Sharing out the kinetic energy in HeH₅⁶⁺ as a piece of the square lattice

Nuclei 1–6, of charges 1, 1, 1, 2, 1, 1, are fixed in the xy plane at (0,0), (1,0), (1,1), (2,0), (2,1) and (3,1). An electron in ℝ³, at distances r₁, …, r₆ from them, has H = −½Δ − 1/r₁ − 1/r₂ − 1/r₃ − 2/r₄ − 1/r₅ − 1/r₆ in atomic units. How well do fragments of fewer than 6 nuclei bound its ground energy E from below?

Bounds are rounded outwards (lower ones down, upper ones up). Gaps, and the percentages of them closed, come from the printed bounds.

The point group is Cs, and no two sites are equivalent. The distances are
site | to 1 | to 2 | to 3 | to 4 | to 5 | to 6
1 | 0 | 1 | 1.41 | 2 | 2.24 | 3.16
2 | 1 | 0 | 1 | 1 | 1.41 | 2.24
3 | 1.41 | 1 | 0 | 1.41 | 1 | 2
4 | 2 | 1 | 1.41 | 0 | 1 | 1.41
5 | 2.24 | 1.41 | 1 | 1 | 0 | 1
6 | 3.16 | 2.24 | 2 | 1.41 | 1 | 0

If H is an average of Hamiltonians with charges on fewer sites, E is at least the average of their ground energies, since H's ground state is a trial state for each of these fragments. Single atoms do best with charge 7 each and the weights 1/7, 1/7, 1/7, 2/7, 1/7 and 1/7, which gives E ≥ −24.5. For more sites, a search with linear programs picks weights, and charges in steps of 0.5. Beyond pairs it skips some sets of sites, favouring the most spread out. Pairs are certified in spheroidal coordinates, larger fragments by Birman–Schwinger.

With nearest-neighbour pairs:
−½Δ − 5/r₁ − 2/r₂ (sites 1 apart) ≥ −14.52, weight 1/5
−½Δ − 2/r₂ − 5/r₃ (sites 1 apart) ≥ −14.52, weight 1/5
−½Δ − 2/r₂ − 5/r₄ (sites 1 apart) ≥ −14.52, weight 1/10
−½Δ − 5/r₄ − 2/r₅ (sites 1 apart) ≥ −14.52, weight 3/10
−½Δ − 2/r₅ − 5/r₆ (sites 1 apart) ≥ −14.52, weight 1/5
The charges add up: (1/5)(5) = 1 on {1}; (1/5)(2) + (1/5)(2) + (1/10)(2) = 1 on {2}; (1/5)(5) = 1 on {3}; (1/10)(5) + (3/10)(5) = 2 on {4}; (3/10)(2) + (1/5)(2) = 1 on {5}; (1/5)(5) = 1 on {6}. So E ≥ −(1/5)(14.52) − (1/5)(14.52) − (1/10)(14.52) − (3/10)(14.52) − (1/5)(14.52) ≥ −14.52.

With all pairs:
−½Δ − 3.5/r₁ − 3.5/r₄ (sites 2 apart) ≥ −7.95, weight 1/7
−½Δ − 3.5/r₁ − 3.5/r₅ (sites 2.24 apart) ≥ −7.73, weight 1/7
−½Δ − 3.5/r₂ − 3.5/r₅ (sites 1.41 apart) ≥ −8.91, weight 1/7
−½Δ − 3.5/r₂ − 3.5/r₆ (sites 2.24 apart) ≥ −7.73, weight 1/7
−½Δ − 3.5/r₃ − 3.5/r₄ (sites 1.41 apart) ≥ −8.91, weight 2/7
−½Δ − 3.5/r₄ − 3.5/r₆ (sites 1.41 apart) ≥ −8.91, weight 1/7
The charges add up: (1/7)(3.5) + (1/7)(3.5) = 1 on {1}; (1/7)(3.5) + (1/7)(3.5) = 1 on {2}; (2/7)(3.5) = 1 on {3}; (1/7)(3.5) + (2/7)(3.5) + (1/7)(3.5) = 2 on {4}; (1/7)(3.5) + (1/7)(3.5) = 1 on {5}; (1/7)(3.5) + (1/7)(3.5) = 1 on {6}. So E ≥ −(1/7)(7.95) − (1/7)(7.73) − (1/7)(8.91) − (1/7)(7.73) − (2/7)(8.91) − (1/7)(8.91) ≥ −8.44.

With triples:
−½Δ − 2.5/r₁ − 2/r₃ − 3/r₄ (sites 1.41, 2, 1.41 apart) ≥ −7.32, weight 2/19
−½Δ − 2.5/r₁ − 2.5/r₄ − 1/r₅ (sites 2, 2.24, 1 apart) ≥ −5.46, weight 1/7
−½Δ − 2.5/r₁ − 2.5/r₄ − 1.5/r₅ ≥ −6.01, weight 1/7
−½Δ − 3/r₁ − 3/r₄ − 1.5/r₅ ≥ −7.61, weight 1/133
−½Δ − 3.5/r₂ − 3.5/r₅ (sites 1.41 apart) ≥ −8.91, weight 24/133
−½Δ − 3.5/r₂ − 3.5/r₆ (sites 2.24 apart) ≥ −7.73, weight 2/19
−½Δ − 2.5/r₃ − 3/r₄ − 2/r₆ (sites 1.41, 2, 1.41 apart) ≥ −7.82, weight 6/19
The charges add up: (2/19)(2.5) + (1/7)(2.5) + (1/7)(2.5) + (1/133)(3) = 1 on {1}; (24/133)(3.5) + (2/19)(3.5) = 1 on {2}; (2/19)(2) + (6/19)(2.5) = 1 on {3}; (2/19)(3) + (1/7)(2.5) + (1/7)(2.5) + (1/133)(3) + (6/19)(3) = 2 on {4}; (1/7)(1) + (1/7)(1.5) + (1/133)(1.5) + (24/133)(3.5) = 1 on {5}; (2/19)(3.5) + (6/19)(2) = 1 on {6}. So E ≥ −(2/19)(7.32) − (1/7)(5.46) − (1/7)(6.01) − (1/133)(7.61) − (24/133)(8.91) − (2/19)(7.73) − (6/19)(7.82) ≥ −7.36.

With quadruples:
−½Δ − 0.5/r₁ − 2.5/r₂ − 2.5/r₄ − 2.5/r₆ (sites 1, 2, 3.16, 1, 2.24, 1.41 apart) ≥ −8.05, weight 1/5
−½Δ − 0.5/r₁ − 2.5/r₂ − 2.5/r₅ − 0.5/r₆ (sites 1, 2.24, 3.16, 1.41, 2.24, 1 apart) ≥ −5.97, weight 1/5
−½Δ − 0.5/r₁ − 2.5/r₃ − 2.5/r₄ − 0.5/r₆ (sites 1.41, 2, 3.16, 1.41, 2, 1.41 apart) ≥ −5.89, weight 1/5
−½Δ − 0.5/r₁ − 2.5/r₃ − 2.5/r₄ − 1/r₆ ≥ −6.22, weight 1/5
−½Δ − 3/r₁ − 2.5/r₄ − 2.5/r₅ − 0.5/r₆ (sites 2, 2.24, 3.16, 1, 1.41, 1 apart) ≥ −8.12, weight 1/5
The charges add up: (1/5)(0.5) + (1/5)(0.5) + (1/5)(0.5) + (1/5)(0.5) + (1/5)(3) = 1 on {1}; (1/5)(2.5) + (1/5)(2.5) = 1 on {2}; (1/5)(2.5) + (1/5)(2.5) = 1 on {3}; (1/5)(2.5) + (1/5)(2.5) + (1/5)(2.5) + (1/5)(2.5) = 2 on {4}; (1/5)(2.5) + (1/5)(2.5) = 1 on {5}; (1/5)(2.5) + (1/5)(0.5) + (1/5)(0.5) + (1/5)(1) + (1/5)(0.5) = 1 on {6}. So E ≥ −(1/5)(8.05) − (1/5)(5.97) − (1/5)(5.89) − (1/5)(6.22) − (1/5)(8.12) ≥ −6.85.

All 6 nuclei together, with 9 Sturmian shells each, give −6.177 ≤ E ≤ −6.145 in 1.4 s. Gaps are measured from −6.145.
fragments | site sets tried | lower | gap/(−E) | previous gap closed | added time
atoms | 6 | −24.5 | 299% | – | –
nearest-neighbour pairs | 6 | −14.52 | 136% | 54% | 0.6 s
all pairs | 15 | −8.44 | 37% | 73% | 0.6 s
triples | 9 | −7.36 | 20% | 47% | 14 s
quadruples | 6 | −6.85 | 11% | 42% | 30 s

By weight, the chosen pairs are 1.73 apart, against 1.55 over all 15 pairs. Searching again without one pair takes −8.44 to −8.79 for {3,4}, −8.62 for {1,4}, −8.50 for {1,5}, −8.50 for {2,6}, −8.48 for {2,5} and −8.48 for {4,6}. The pair bound lets each fragment choose its own state, with these uncertified moments:
state | ⟨−½Δ⟩ | ⟨1/r⟩ at 1 | ⟨1/r⟩ at 2 | ⟨1/r⟩ at 3 | ⟨1/r⟩ at 4 | ⟨1/r⟩ at 5 | ⟨1/r⟩ at 6
{1,4}, charges 3.5, 3.5 | 5.82 | 1.97 | – | – | 1.97 | – | –
{1,5}, charges 3.5, 3.5 | 5.94 | 1.95 | – | – | – | 1.95 | –
{2,5}, charges 3.5, 3.5 | 5.40 | – | 2.04 | – | – | 2.04 | –
{2,6}, charges 3.5, 3.5 | 5.94 | – | 1.95 | – | – | – | 1.95
{3,4}, charges 3.5, 3.5 | 5.40 | – | – | 2.04 | 2.04 | – | –
{4,6}, charges 3.5, 3.5 | 5.40 | – | – | – | 2.04 | – | 2.04
all 6 | 2.1 | 0.574 | 1.15 | 0.938 | 1.84 | 1.19 | 0.715
On average they pay 5.61 of kinetic energy for 14.1 of attraction, where the real state pays 2.1 for 8.2.

The nuclei repel by at least 14.95, so the −14.52 from nearest-neighbour pairs, unlike the atoms' bound, puts this geometry above −2, the energy of He⁺ and 5 distant bare nuclei.